16 pairs in 24 evenly spaced levels, with repulsive pairing

A grain has 24 twofold levels at ε₁, …, ε₂₄ = 0, 1, …, 23. With b_i† creating a pair in level i and n_i = b_i†b_i = 0 or 1, H = Σ 2ε_i n_i − Σ G_ij b_i†b_j, where G_ij = −3 for all i and j. Bound the lowest energy E of 32 electrons that are all paired (735,471 states).

After allowing for any numerical error, bounds are rounded outwards (lower ones down, upper ones up). Gaps come from the printed numbers.

The best single filling of 16 levels gives E ≤ 240 + 48 = 288. Second-order perturbation theory lowers that by 3²/2 + 3²/4 + 3²/4 + 3²/6 + … (128 terms) ≈ 66.548, to 221.452, which the bounds below show to be under E. ⟨H⟩ is linear in the positive matrix P_ij = ⟨b_i†b_j⟩ of trace 16, and a single pair's energies are ≥ 0.41, 2.49, 4.54, 6.59, 8.63, …, so E ≥ 16·0.41 = 6.56. Yang's cap of 16·9/24 = 6 on P's eigenvalues gives E ≥ 6·0.41 + 6·2.49 + 4·4.54 ≥ 35.56.

Projected BCS gives E ≤ 274.207, a gain of 13.793 on the single filling, and gaps are shares of that. Minimizing ⟨H⟩ under more and more conditions that every state obeys (⪰ 0 marks a Gram matrix) gives lower bounds:
(1) P ⪰ 0, ⟨n_i⟩ ≤ 1 and Σ⟨n_i⟩ = 16 (300 moments, 0.1 s): E ≥ 239.999, gap 248%.
(2) Holes, ⟨b_i b_j†⟩ ⪰ 0 (300 moments, 0.1 s): E ≥ 272.484, gap 12%.
(3) Positive density matrices for all 276 sets of two levels (576 moments, 0.9 s): E ≥ 272.484, no gain to these digits.
(4) ⟨n_i n_j⟩ ⪰ 0 and Σ_j ⟨n_i n_j⟩ = 16⟨n_i⟩ (576 moments, 1 s): E ≥ 272.484, no gain to these digits. This optimum violates (5), with the eigenvalue −0.036 at k = 17.
(5) The 48 matrices ⟨m b_i†b_j + (1 − m) b_j b_i†⟩ ⪰ 0, with m = n_k or 1 − n_k and i, j ≠ k (576 moments, 2 s): E ≥ 272.486, gap 12%.
At (5), dropping (2) gives 272.033, (3) gives 272.484 and (4) gives 272.484.

Some of the moments at some of these optima (uncertified), beside the trial states':
optimum | (1) | (2) | (4) | projected BCS
⟨n₁⟩ | 1.00 | 0.99 | 0.99 | 0.99
⟨n₁₃⟩ | 1.00 | 0.97 | 0.97 | 0.98
⟨n₁₄⟩ | 1.00 | 0.97 | 0.97 | 0.98
⟨n₁₅⟩ | 1.00 | 0.96 | 0.96 | 0.98
⟨n₁₆⟩ | 1.00 | 0.93 | 0.92 | 0.97
⟨n₁₇⟩ | 0.00 | 0.08 | 0.08 | 0.03
⟨n₁₈⟩ | 0.00 | 0.05 | 0.05 | 0.03
⟨n₁₉⟩ | 0.00 | 0.04 | 0.04 | 0.03
⟨n₂₀⟩ | 0.00 | 0.03 | 0.03 | 0.02
⟨n₂₄⟩ | 0.00 | 0.02 | 0.02 | 0.02
P(16,1) | −0.07 | 0.02 | 0.02 | 0.01
P(16,15) | −0.07 | 0.05 | 0.06 | 0.02
P(16,17) | 0.00 | −0.20 | −0.21 | −0.06
P(16,18) | 0.00 | −0.12 | −0.12 | −0.06
P(16,24) | 0.00 | −0.05 | −0.05 | −0.05
P's top eigenvalue | 1.07 | 1.52 | 1.52 | 1.33

So E is 272.486 to 274.207, with the lower bound from step (5), whose own certificate isn't printed. Other sectors are bounded by separate runs of step (5) and of the trial states. With levels 16 and 17 blocked by single electrons (energy 15 + 16) and 15 pairs in the rest, the total is 273.173 to 274.317. Breaking that pair changes the energy by −1.034 to 1.831, against 1 without interaction. With levels 15 and 17 blocked by single electrons (energy 14 + 16) and 15 pairs in the rest, the total is 274.074 to 275.269. Breaking that pair changes the energy by −0.133 to 2.783, against 2 without interaction.